Lehmann's and Ritz's bounds from two functions for a Coulomb-plus-quadratic potential in three dimensions

(a) A particle in three dimensions has H = −∇² + V with V = r²/2 − 10/r (ħ²/2m = 1). E₀ < E₁ < … are its levels among radial states. Enclose E₀ and E₁ with 2 × 2 matrices.
(b) E₀ < E₁ < … are its levels with angular momentum ℓ = 1. The rest is as in (a).

Bounds, including those on roots, are rounded outwards (lower ones down, upper ones up). Percentage gaps come from the rounded numbers as printed.

(a) Here ∇²ψ = ψ″ + 2ψ′/r, with weight r².

The Coulomb potential V₀ = −12/r has levels eₙ = −36/(n + 1)². Since
  r(V − V₀ − 7/3) = r³/2 − 7r/3 + 2 = (r − 5/4)²(r/2 + 5/4) + r/96 + 3/64 ≥ 0
min–max gives E₂ ≥ −4 + 7/3 = −5/3.

Put K = H + 5/3, and take χ₁ = φ = e^(−3r) and χ₂ = rφ. Then Kχ₁ = (r²/2 − 22/3 − 4/r)φ and Kχ₂ = (r³/2 − 22r/3 + 2 − 2/r)φ. Averaging over the normalized φ², ⟨rⁿ⁺¹⟩/⟨rⁿ⟩ = (n + 3)/6, so ⟨1/r²⟩ = 18, ⟨1/r⟩ = 3, ⟨r⟩ = 1/2, ⟨r²⟩ = 1/3, ⟨r³⟩ = 5/18, ⟨r⁴⟩ = 5/18, ⟨r⁵⟩ = 35/108 and ⟨r⁶⟩ = 35/81. Then
  A₁₁ = (χ₁, Kχ₁) = ⟨r²/2 − 22/3 − 4/r⟩ = 1/6 − 22/3 − 12 = −115/6
  A₁₂ = (χ₁, Kχ₂) = ⟨r³/2 − 22r/3 + 2 − 2/r⟩ = 5/36 − 11/3 + 2 − 6 = −271/36
  A₂₂ = (χ₂, Kχ₂) = ⟨r⁴/2 − 22r²/3 + 2r − 2⟩ = 5/36 − 22/9 + 1 − 2 = −119/36
  B₁₁ = (Kχ₁, Kχ₁) = ⟨r⁴/4 − 22r²/3 − 4r + 484/9 + 176/(3r) + 16/r²⟩ = 5/72 − 22/9 − 2 + 484/9 + 176 + 288 = 36965/72
  B₁₂ = (Kχ₁, Kχ₂) = ⟨r⁵/4 − 22r³/3 − r² + 475r/9 + 44/3 + 20/(3r) + 8/r²⟩ = 35/432 − 55/27 − 1/3 + 475/18 + 44/3 + 20 + 144 = 87595/432
  B₂₂ = (Kχ₂, Kχ₂) = ⟨r⁶/4 − 22r⁴/3 + 2r³ + 466r²/9 − 88r/3 + 100/3 − 8/r + 4/r²⟩ = 35/324 − 55/27 + 5/9 + 466/27 − 44/3 + 100/3 − 24 + 72 = 26747/324
and the overlaps are S = [[1, 1/2], [1/2, 1/3]]. A is negative definite, with determinant 8669/1296.

Write E = −5/3 − s. Ritz's det(A + sS) = 0 is 108s² − 2808s + 8669 = 0, with roots of at least 22.41 and 3.58. Lehmann's det(B + sA) = 0 is 1248336s² − 42285120s + 236738815 = 0, with roots of at most 26.8 and 7.08. The latter is Ritz's method for 1/K on the vectors Kχ, and gives lower bounds on E₀ and E₁, since K has no third negative level.

So −28.47 ≤ E₀ ≤ −24.07 and −8.75 ≤ E₁ ≤ −5.24, gaps of 23% and 18% of the numerical spacing. The uncertified numerical values are −24.940 and −5.492.

(b) Writing ψ = rYf(r), with Y a spherical harmonic, makes f a radial function in 5 dimensions, with ∇²f = f″ + 4f′/r and weight r⁴.

The Coulomb potential V₀ = −16/r has levels eₙ = −64/(n + 2)². Since
  r(V − V₀ − 39/8) = r³/2 − 39r/8 + 6 = (1/2)r(r − 3/2)² + (3/2)(r − 2)² ≥ 0
min–max gives E₂ ≥ −4 + 39/8 = 7/8.

Put K = H − 7/8, and take χ₁ = φ = e^(−2r) and χ₂ = rφ. Then Kχ₁ = (r²/2 − 39/8 − 2/r)φ and Kχ₂ = (r³/2 − 39r/8 + 2 − 4/r)φ. Averaging over the normalized φ², ⟨rⁿ⁺¹⟩/⟨rⁿ⟩ = (n + 5)/4, so ⟨1/r²⟩ = 4/3, ⟨1/r⟩ = 1, ⟨r⟩ = 5/4, ⟨r²⟩ = 15/8, ⟨r³⟩ = 105/32, ⟨r⁴⟩ = 105/16, ⟨r⁵⟩ = 945/64 and ⟨r⁶⟩ = 4725/128. Then
  A₁₁ = (χ₁, Kχ₁) = ⟨r²/2 − 39/8 − 2/r⟩ = 15/16 − 39/8 − 2 = −95/16
  A₁₂ = (χ₁, Kχ₂) = ⟨r³/2 − 39r/8 + 2 − 4/r⟩ = 105/64 − 195/32 + 2 − 4 = −413/64
  A₂₂ = (χ₂, Kχ₂) = ⟨r⁴/2 − 39r²/8 + 2r − 4⟩ = 105/32 − 585/64 + 5/2 − 4 = −471/64
  B₁₁ = (Kχ₁, Kχ₁) = ⟨r⁴/4 − 39r²/8 − 2r + 1521/64 + 39/(2r) + 4/r²⟩ = 105/64 − 585/64 − 5/2 + 1521/64 + 39/2 + 16/3 = 7411/192
  B₁₂ = (Kχ₁, Kχ₂) = ⟨r⁵/4 − 39r³/8 + 1393r/64 + 31/(2r) + 8/r²⟩ = 945/256 − 4095/256 + 6965/256 + 31/2 + 32/3 = 31541/768
  B₂₂ = (Kχ₂, Kχ₂) = ⟨r⁶/4 − 39r⁴/8 + 2r³ + 1265r²/64 − 39r/2 + 43 − 16/r + 16/r²⟩ = 4725/512 − 4095/128 + 105/16 + 18975/512 − 195/8 + 43 − 16 + 64/3 = 8605/192
and the overlaps are S = [[1, 5/4], [5/4, 15/8]]. A is negative definite, with determinant 8411/4096.

Write E = 7/8 − s. Ritz's det(A + sS) = 0 is 1280s² − 9664s + 8411 = 0, with roots of at least 6.546 and 1.003. Lehmann's det(B + sA) = 0 is 403728s² − 3956232s + 8503933 = 0, with roots of at most 6.616 and 3.185.

So −5.741 ≤ E₀ ≤ −5.671 and −2.310 ≤ E₁ ≤ −0.128, gaps of 1.3% and 42% of the numerical spacing. The uncertified numerical values are −5.7096 and −0.4700.